Sharing out the kinetic energy in H₈⁷⁺ as a piece of the face-centred cubic lattice

Nuclei 1–8, each of charge 1, are fixed at (0,1,0), (1,0,2), (1,1,1), (2,0,1), (2,1,2), (3,0,2), (3,1,1) and (4,2,1), in units of 0.8/√2. An electron in ℝ³, at distances r₁, …, r₈ from them, has H = −½Δ − 1/r₁ − … − 1/r₈ in atomic units. How well do fragments of fewer than 8 nuclei bound its ground energy E from below?

Bounds are rounded outwards (lower ones down, upper ones up). Gaps, and the percentages of them closed, come from the printed bounds.

The point group C₂ makes the sites within {1,8}, {2,6}, {3,7} and {4,5} equivalent. The distances are
site | to 1 | to 2 | to 3 | to 4 | to 5 | to 6 | to 7 | to 8
1 | 0 | 1.39 | 0.8 | 1.39 | 1.6 | 2.12 | 1.79 | 2.4
2 | 1.39 | 0 | 0.8 | 0.8 | 0.8 | 1.13 | 1.39 | 2.12
3 | 0.8 | 0.8 | 0 | 0.8 | 0.8 | 1.39 | 1.13 | 1.79
4 | 1.39 | 0.8 | 0.8 | 0 | 0.8 | 0.8 | 0.8 | 1.6

If H is an average of Hamiltonians with charges on fewer sites, E is at least the average of their ground energies, since H's ground state is a trial state for each of these fragments. If each fragment's weight is shared among its images under C₂, it's enough to match the total charges 2 on {1,8}, 2 on {2,6}, 2 on {3,7} and 2 on {4,5}. Single atoms do best with charge 8 each and the weights 1/4, 1/4, 1/4 and 1/4, which gives E ≥ −32. For more sites, a search with linear programs picks weights, and charges in steps of 0.5. Beyond pairs it skips some sets of sites, favouring the most spread out. Pairs are certified in spheroidal coordinates, larger fragments by Birman–Schwinger.

With nearest-neighbour pairs:
−½Δ − 4/r₁ − 4/r₃ (sites 0.8 apart) ≥ −14.14, weight 1/2
−½Δ − 4/r₂ − 4/r₄ (sites 0.8 apart) ≥ −14.14, weight 1/2
The charges add up: (1/2)(4) = 2 on {1,8}; (1/2)(4) = 2 on {2,6}; (1/2)(4) = 2 on {3,7}; (1/2)(4) = 2 on {4,5}. So E ≥ −(1/2)(14.14) − (1/2)(14.14) ≥ −14.14.

With all pairs:
−½Δ − 4/r₁ − 4/r₅ (sites 1.6 apart) ≥ −10.65, weight 1/2
−½Δ − 4/r₂ − 4/r₇ (sites 1.39 apart) ≥ −11.16, weight 1/2
The charges add up: (1/2)(4) = 2 on {1,8}; (1/2)(4) = 2 on {2,6}; (1/2)(4) = 2 on {3,7}; (1/2)(4) = 2 on {4,5}. So E ≥ −(1/2)(10.65) − (1/2)(11.16) ≥ −10.91.

With triples:
−½Δ − 2.5/r₁ − 2.5/r₂ − 2.5/r₇ (sites 1.39, 1.79, 1.39 apart) ≥ −7.21, weight 2/25
−½Δ − 3/r₁ − 3/r₂ − 3/r₇ ≥ −9.27, weight 1/5
−½Δ − 3/r₁ − 2.5/r₄ − 2.5/r₅ (sites 1.39, 1.6, 0.8 apart) ≥ −9.08, weight 2/5
−½Δ − 2/r₂ − 2.5/r₃ − 3/r₆ (sites 0.8, 1.13, 1.39 apart) ≥ −8.79, weight 4/25
−½Δ − 2.5/r₂ − 2/r₃ − 3/r₇ (sites 0.8, 1.39, 1.13 apart) ≥ −8.79, weight 4/25
The charges add up: (2/25)(2.5) + (1/5)(3) + (2/5)(3) = 2 on {1,8}; (2/25)(2.5) + (1/5)(3) + (4/25)(5) + (4/25)(2.5) = 2 on {2,6}; (2/25)(2.5) + (1/5)(3) + (4/25)(2.5) + (4/25)(5) = 2 on {3,7}; (2/5)(5) = 2 on {4,5}. So E ≥ −(2/25)(7.21) − (1/5)(9.27) − (2/5)(9.08) − (4/25)(8.79) − (4/25)(8.79) ≥ −8.88.

With quadruples:
−½Δ − 2.5/r₁ − 2.5/r₂ − 2/r₆ − 2/r₇ (sites 1.39, 2.12, 1.79, 1.13, 1.39, 0.8 apart) ≥ −8.83, weight 2/5
−½Δ − 0.5/r₁ − 2.5/r₃ − 2/r₆ − 2/r₇ (sites 0.8, 2.12, 1.79, 1.39, 1.13, 0.8 apart) ≥ −7.63, weight 1/10
−½Δ − 1.5/r₁ − 2/r₄ − 2/r₅ − 1.5/r₇ (sites 1.39, 1.6, 1.79, 0.8, 0.8, 0.8 apart) ≥ −8.01, weight 1/10
−½Δ − 2/r₁ − 2/r₄ − 2/r₅ − 1.5/r₇ ≥ −8.36, weight 2/5
The charges add up: (2/5)(2.5) + (1/10)(0.5) + (1/10)(1.5) + (2/5)(2) = 2 on {1,8}; (2/5)(4.5) + (1/10)(2) = 2 on {2,6}; (2/5)(2) + (1/10)(4.5) + (1/10)(1.5) + (2/5)(1.5) = 2 on {3,7}; (1/10)(4) + (2/5)(4) = 2 on {4,5}. So E ≥ −(2/5)(8.83) − (1/10)(7.63) − (1/10)(8.01) − (2/5)(8.36) ≥ −8.44.

All 8 nuclei together, with 9 Sturmian shells each, give −7.8987 ≤ E ≤ −7.8900 in 1.9 s. Gaps are measured from −7.8900.
fragments | site sets tried | lower | gap/(−E) | previous gap closed | added time
atoms | 4 | −32 | 306% | – | –
nearest-neighbour pairs | 5 | −14.14 | 79% | 74% | 0.1 s
all pairs | 14 | −10.91 | 38% | 52% | 0.5 s
triples | 16 | −8.88 | 13% | 67% | 28 s
quadruples | 13 | −8.44 | 7.0% | 44% | 29 s

By weight, the chosen pairs are 1.50 apart, against 1.23 over all 28 pairs. Searching again without one pair and its equivalents takes −10.91 to −11.36 for {2,7} and −11.16 for {1,5}. The pair bound lets each fragment choose its own state, with these uncertified moments:
state | ⟨−½Δ⟩ | ⟨1/r⟩ at 1,8 | ⟨1/r⟩ at 2,6 | ⟨1/r⟩ at 3,7 | ⟨1/r⟩ at 4,5
{1,5}, charges 4, 4 | 7.45 | 2.26 | – | – | 2.26
{2,7}, charges 4, 4 | 7.20 | – | 2.29 | 2.29 | –
all 8 | 2.2 | 0.727 | 1.28 | 1.38 | 1.65
On average they pay 7.33 of kinetic energy for 18.2 of attraction, where the real state pays 2.2 for 10.1.

The nuclei repel by at least 26.07, so the −14.14 from nearest-neighbour pairs, unlike the atoms' bound, puts this geometry above −0.5, the energy of hydrogen and 7 distant bare nuclei.